Weighted Anderson clusters for the spin-½ Heisenberg three-leg triangular strip

Each cell n ∈ ℤ has spins aₙ, bₙ and cₙ of length ½ (ħ = 1), and

H = Σₙ [aₙ·aₙ₊₁ + bₙ·bₙ₊₁ + cₙ·cₙ₊₁ + 0.5 (aₙ·bₙ + bₙ·cₙ + bₙ·aₙ₊₁ + cₙ·bₙ₊₁)].

Bound the ground-state energy per cell, e, by sharing each coupling among its copies in a finite cluster, equally and then optimally.

Gaps come from the printed, rounded bounds.

If the translates of K add up to H, then e is at least K's lowest level. All bounds are verified and rounded outwards. On the consecutive sites a₁, b₁, c₁, a₂, b₂, c₂ (written a₁…c₂), equal shares give

K = a₁·a₂ + b₁·b₂ + c₁·c₂ + (1/4) (a₁·b₁ + a₂·b₂ + b₁·c₁ + b₂·c₂) + (1/2) (b₁·a₂ + c₁·b₂).

The sectors of K begin at −2.25 for total spin 0 (5 multiplets), −1.363 for 1 (9), −0.276 for 2 (5) and 1.25 for 3 (1). So e ≥ −2.25.

On c₁…a₄, equal shares give

K = (1/2) (a₂·a₃ + a₃·a₄ + c₁·c₂ + c₂·c₃) + b₂·b₃ + (1/4) (a₂·b₂ + a₃·b₃ + b₂·c₂ + b₃·c₃ + b₂·a₃ + b₃·a₄ + c₁·b₂ + c₂·b₃).

The sectors of K begin at −1.777 for total spin 0 (14 multiplets), −1.774 for 1 (28), −1.029 for 2 (20), −0.277 for 3 (7) and 1.25 for 4 (1). The lowest is a root of 256λ⁴ + 672λ³ + 352λ² − 82λ − 39. So e ≥ −1.777.

The lowest multiplet has ⟨a₂·b₂⟩ = −0.06 and ⟨a₃·b₃⟩ = −0.004; ⟨b₂·c₂⟩ = −0.004 and ⟨b₃·c₃⟩ = −0.06; ⟨b₂·a₃⟩ = −0.004 and ⟨b₃·a₄⟩ = −0.06; ⟨c₁·b₂⟩ = −0.06 and ⟨c₂·b₃⟩ = −0.004. To first order, moving part of a positive coupling to a copy with a higher mean raises the level. Optimizing and rounding gives

K = 0.5 a₂·a₃ + 0.5 a₃·a₄ + b₂·b₃ + 0.5 c₁·c₂ + 0.5 c₂·c₃ + 0.5 a₃·b₃ + 0.5 b₂·c₂ + 0.5 b₂·a₃ + 0.5 c₂·b₃.

The sectors of K begin at −1.75 for total spin 0, −1.75 for 1, −1.228 for 2, −0.25 for 3 and 1.25 for 4. So e ≥ −1.75.

Matrix-product states of bond dimension χ give e ≤ −0.962 (χ = 2), −1.178 (χ = 4), −1.307 (χ = 8), −1.328 (χ = 16), −1.346 (χ = 32) and −1.349 (χ = 48). For 12 of the 25 clusters tried, picked by their results, the table has the lower bound with equal shares, that level's total spin, and the bound with optimized shares. A gap is the distance to −1.349 as a fraction of |e| ≈ 1.349.

cluster | spins | states | equal shares | total spin | gap | optimized | gap | time
a₁…c₂ | 6 | 64 | −2.25 | 0 | 67% | −2.25 | 67% | 0.02 s
a₁…a₃ | 7 | 128 | −2.013 | ½ | 49% | −2 | 48% | 0.06 s
c₁…a₄ | 8 | 256 | −1.777 | 0 | 32% | −1.75 | 30% | 0.04 s
b₁…a₄ | 9 | 512 | −1.587 | ½ | 18% | −1.527 | 13% | 0.1 s
a₁…a₄ | 10 | 1024 | −1.606 | 0 | 19% | −1.521 | 13% | 0.3 s
b₁…b₄ | 10 | 1024 | −1.561 | 0 | 16% | −1.519 | 13% | 0.3 s
c₁…c₄ | 10 | 1024 | −1.606 | 0 | 19% | −1.521 | 13% | 0.3 s
a₁…b₄ | 11 | 2048 | −1.596 | ½ | 18% | −1.515 | 12% | 0.6 s
b₁…a₅ | 12 | 4096 | −1.633 | 0 | 21% | −1.514 | 12% | 1 s
a₁…a₅ | 13 | 8192 | −1.583 | ½ | 17% | −1.483 | 9.9% | 2 s
a₁…b₅ | 14 | 16384 | −1.550 | 0 | 15% | −1.456 | 7.9% | 8 s
b₁…c₅ | 14 | 16384 | −1.550 | 0 | 15% | −1.456 | 7.9% | 8 s

So −1.456 ≤ e ≤ −1.349. The lower bound comes from the row a₁…b₅, by a separate certificate that is not printed. Optimized, b₁…a₄ already beats the −1.550 of 14 spins with equal shares. On a₁…b₄ optimizing gains 0.081. With the rest kept equal, reweighting aₙ·aₙ₊₁, bₙ·bₙ₊₁ and cₙ·cₙ₊₁ alone recovers 76% of the unrounded gain; aₙ·bₙ, bₙ·cₙ, bₙ·aₙ₊₁ and cₙ·bₙ₊₁ alone, 17% (separate gains need not add up).

On b₁…c₅, the rounded shares below, listed from left to right, prove e ≥ −1.457. This cluster's −1.456 in the table above uses the shares before rounding. At the optimum, some state of the lowest level gives all copies of a term one mean. The means are uncertified.

term | copies' means at equal shares | new shares | common mean at the optimum | trial state
aₙ·aₙ₊₁ | −0.67, −0.25, −0.67 | 0.25, 0.49, 0.26 | −0.494 | −0.432
bₙ·bₙ₊₁ | −0.49, −0.44, −0.32, −0.60 | 0.16, 0.34, 0.34, 0.16 | −0.454 | −0.424
cₙ·cₙ₊₁ | −0.60, −0.34, −0.43, −0.51 | 0.17, 0.33, 0.34, 0.16 | −0.459 | −0.432
aₙ·bₙ | 0.01, −0.03, −0.06, −0.09 | 0.15, 0.13, 0.2, 0.02 | −0.019 | −0.098
bₙ·cₙ | −0.28, −0.09, −0.25, −0.08, −0.25 | 0.02, 0.15, 0.16, 0.14, 0.03 | −0.024 | −0.098
bₙ·aₙ₊₁ | −0.09, −0.03, −0.03, 0.04 | 0.02, 0.2, 0.13, 0.15 | −0.019 | 0.036
cₙ·bₙ₊₁ | 0.10, 0.07, 0.07, 0.10 | 0.08, 0.17, 0.17, 0.08 | −0.035 | 0.036

Periodic rings have the uncertified energies per cell −1.0785 for 3 cells (above [−1.456, −1.349]), −1.5122 for 4 (below) and −1.2753 for 5 (above).